Moment hierarchy for the mixed-field Ising antiferromagnet on the bilayer checkerboard lattice, J = (1, 1, 1), g = 1.5, h = 1.5

Spins 1/2 with Pauli matrices X, Y, Z sit on the infinite bilayer checkerboard lattice. Its 2D cell has four sites (A1 to A4), and A2(−1,0) is A2 shifted by (−1,0) cells. Each cell's 14 bonds form three symmetry classes:
class 1, J₁ = 1: A1–A2, A1–A2(−1,0), A1–A2(0,1), A1–A2(−1,1), A3–A4, A3–A4(1,0), A3–A4(0,−1), A3–A4(1,−1) (in a layer, making separate nets)
class 2, J₂ = 1: A1–A1(0,1), A2–A2(1,0), A3–A3(1,0), A4–A4(0,1) (in a layer, making chains)
class 3, J₃ = 1: A1–A4, A2–A3 (rungs, making dimers)
H = Σ J ZᵢZⱼ − h Σ Xᵢ − g Σ Zᵢ counts each bond once, with g = 1.5 and h = 1.5. Bound the ground-state energy per site, e.

Bounds and proved ranges are rounded outwards (lower ends down, upper ends up), and a tiny safety margin can shift even round values. Gaps and percentages come from the printed numbers.

Let z₁, z₂, z₃ be the means of ⟨ZZ⟩ over each class, x that of ⟨X⟩ over the sites and m that of ⟨Z⟩ over the sites. Then e = 2z₁ + z₂ + 0.5 z₃ − 1.5 x − 1.5 m. Squares give a first bound. Products are symmetrized, so that anticommuting strings cancel, and a string outside H is bounded by ±1.
Call A1 site 0 and A2, A2(−1,0), A2(0,1), A2(−1,1), A1(0,1), A1(0,−1), A4 sites 1 to 7, with T₁ = Z₀Z₁+Z₀Z₂+Z₀Z₃+Z₀Z₄, T₂ = Z₀Z₅+Z₀Z₆, T₃ = Z₀Z₇, T₄ = X₀ and T₅ = Z₀. For V = −1.8 − 0.3 T₁ − 0.3 T₂ − 0.3 T₃ + T₄ + 0.5 T₅,
  0 ≤ V² = 3.24 + 1.08 T₁ + 1.08 T₂ + 1.08 T₃ − 3.6 T₄ − 1.8 T₅ + 0.09 T₁² + 0.18 T₁T₂ + 0.18 T₁T₃ − 0.6 T₁T₄ − 0.3 T₁T₅ + 0.09 T₂² + 0.18 T₂T₃ − 0.6 T₂T₄ − 0.3 T₂T₅ + 0.09 T₃² − 0.6 T₃T₄ − 0.3 T₃T₅ + T₄² + T₄T₅ + 0.25 T₅².
On average T₁ = 4z₁, T₂ = 2z₂, T₃ = z₃, T₄ = x, T₅ = m, T₁² ≤ 12 + 4z₂, T₁T₂ ≤ 4 + 4z₁, T₁T₃ ≤ 4, T₁T₄ = 0, T₁T₅ = 4m, T₂² ≤ 4, T₂T₃ ≤ 2, T₂T₄ = 0, T₂T₅ = 2m, T₃² = 1, T₃T₄ = 0, T₃T₅ = m, T₄² = 1, T₄T₅ = 0 and T₅² = 1, so 5.04 z₁ + 2.52 z₂ + 1.08 z₃ − 3.6 x − 3.9 m ≥ −7.82.
Multiplying by 25/63 gives e ≥ −3.10318 + R, with the remainder R = 0.07143 z₃ − 0.07143 x + 0.04762 m (rounded away from zero). Since z₃ ≥ −1, x ≤ 1 and m ≥ −1, R ≥ −0.19048. So e ≥ −3.2937.

Any state bounds e from above. These repeat a unit along the given cell vectors, perhaps with commuting or disjoint gates on top, so that interval arithmetic can evaluate them on the infinite lattice.
optimized unit | repeated by | e ≤
four unentangled spins | (1,0) (0,1) | −1.9388
four spins with 14 commuting gates exp(−iθSᶻSᶻ), one a bond, in local axes | (1,0) (0,1) | −1.9809
one 16-site cluster | (2,0) (1,−2) | −1.9781
one 16-site cluster joined by four 4-site gates | (2,0) (0,2) | −2.0119

The matrix ⟨P†Q⟩ over any list of operators is positive semidefinite in every state. A ground state averaged over symmetries keeps its energy, so entries can be equated under translations and 16 point operations, and many vanish or coincide by spin symmetries and time reversal. Optimizing over the remaining entries, or moments, is a semidefinite program, whose dual certificate is verified in interval arithmetic. The list is centred on A1, with 1 included, and reach is the sum of an operator's sites' distances from the centre, in bonds. For example, with A1, A2, A1(0,1), A4 as sites 0 to 3, the matrix's real part includes
P \ Q | Z₀ | Z₁ | Z₂ | Z₃ | iY₀
Z₀ | 1 | z₁ | z₂ | z₃ | x
Z₁ | z₁ | 1 | ⟨Z₁Z₂⟩ | ⟨Z₁Z₃⟩ | 0
Z₂ | z₂ | ⟨Z₁Z₂⟩ | 1 | ⟨Z₂Z₃⟩ | 0
Z₃ | z₃ | ⟨Z₁Z₃⟩ | ⟨Z₂Z₃⟩ | 1 | 0
iY₀ | x | 0 | 0 | 0 | 1

rung | operators added (how many) | moments | e ≥ | relative gap to −2.0119 | uncertified z₁, z₂, z₃, x, m | seconds
1 | X, Y, Z to reach 1 (24); H's own bond strings to reach 1 (7) | 57 | −2.1563 | 7.2% | −0.21, −0.21, −0.56, 0.69, 0.13 | <0.1
2 | X, Y, Z to reach 2 (90); H's own bond strings to reach 2 (13) | 242 | −2.1275 | 5.7% | −0.21, −0.21, −0.55, 0.68, 0.13 | 0.2
3 | other Pauli strings on bonds to reach 2 (104) | 1116 | −2.0810 | 3.4% | −0.19, −0.19, −0.50, 0.71, 0.13 | 2
4 | X, Y, Z to reach 4 (378) | 2906 | −2.0766 | 3.2% | −0.20, −0.18, −0.49, 0.71, 0.13 | 25

Starting from rung 3's −2.0810, each group of operators is either dropped or extended by one shell, and the extensions' gains were used to choose rung 4:
operators | e ≥ if dropped | next reach (how many) | moments | e ≥ if extended
X, Y, Z | −2.1735 | 3 (210) | 1887 | −2.0775
H's own bond strings | −2.0814 | 3 (43) | 1493 | −2.0808
other Pauli strings on bonds | −2.1275 | not run | – | –
Dropping X, Y, Z costs most, 0.0925 or 134% of that rung's gap. Of the extensions that were run, that of X, Y, Z gains most, 0.0035 or 5.1% of that rung's gap.

Rung 4 raises the −3.2937 worked out above to −2.0766, with a separate certificate that isn't printed. So −2.0766 ≤ e ≤ −2.0119, which is 0.0731 to 0.1378 below the unentangled state's −1.9388. Minimizing and maximizing a mean under rung 3 and e ≤ −2.0119 bounds it too.
symmetry-averaged mean | rung 4, uncertified | best trial state | proved range
z₁ | −0.197 | −0.200 | −0.633 to 0.003
z₂ | −0.176 | −0.073 | −0.683 to 0.562
z₃ | −0.494 | −0.420 | not run
x | 0.709 | 0.753 | not run
m | 0.131 | 0.134 | 0.018 to 0.247
ZZ on A1–A1(1,0) (2 steps) | 0.131 | not run | −0.628 to 0.719
ZZ on A1–A3 (2 steps) | 0.185 | not run | −0.043 to 0.634
ZZ on A1–A4(1,0) (3 steps) | −0.080 | not run | −0.716 to 0.679
ZZ on A1–A4(1,1) (3 steps) | −0.002 | not run | not run
ZZ on A1–A4(2,0) (4 steps) | 0.036 | not run | not run

At other values of h, rung 3 and a state with commuting gates, its repeating unit and angles chosen afresh for each row, give these bounds, beside some of the rung's uncertified means:
h | e ≥ | e ≤ | relative gap | x | ZZ on A1–A1(1,0)
0 | −1.5157 | −1.4999 | 1.1% | 0.00 | 0.18
0.5 | −1.5777 | −1.5548 | 1.5% | 0.26 | 0.15
1 | −1.7723 | −1.7145 | 3.4% | 0.51 | 0.13
2 | −2.4681 | −2.3920 | 3.2% | 0.83 | 0.08
2.5 | −2.8975 | −2.8509 | 1.6% | 0.89 | 0.06
3.5 | −3.8128 | −3.7916 | 0.56% | 0.94 | 0.04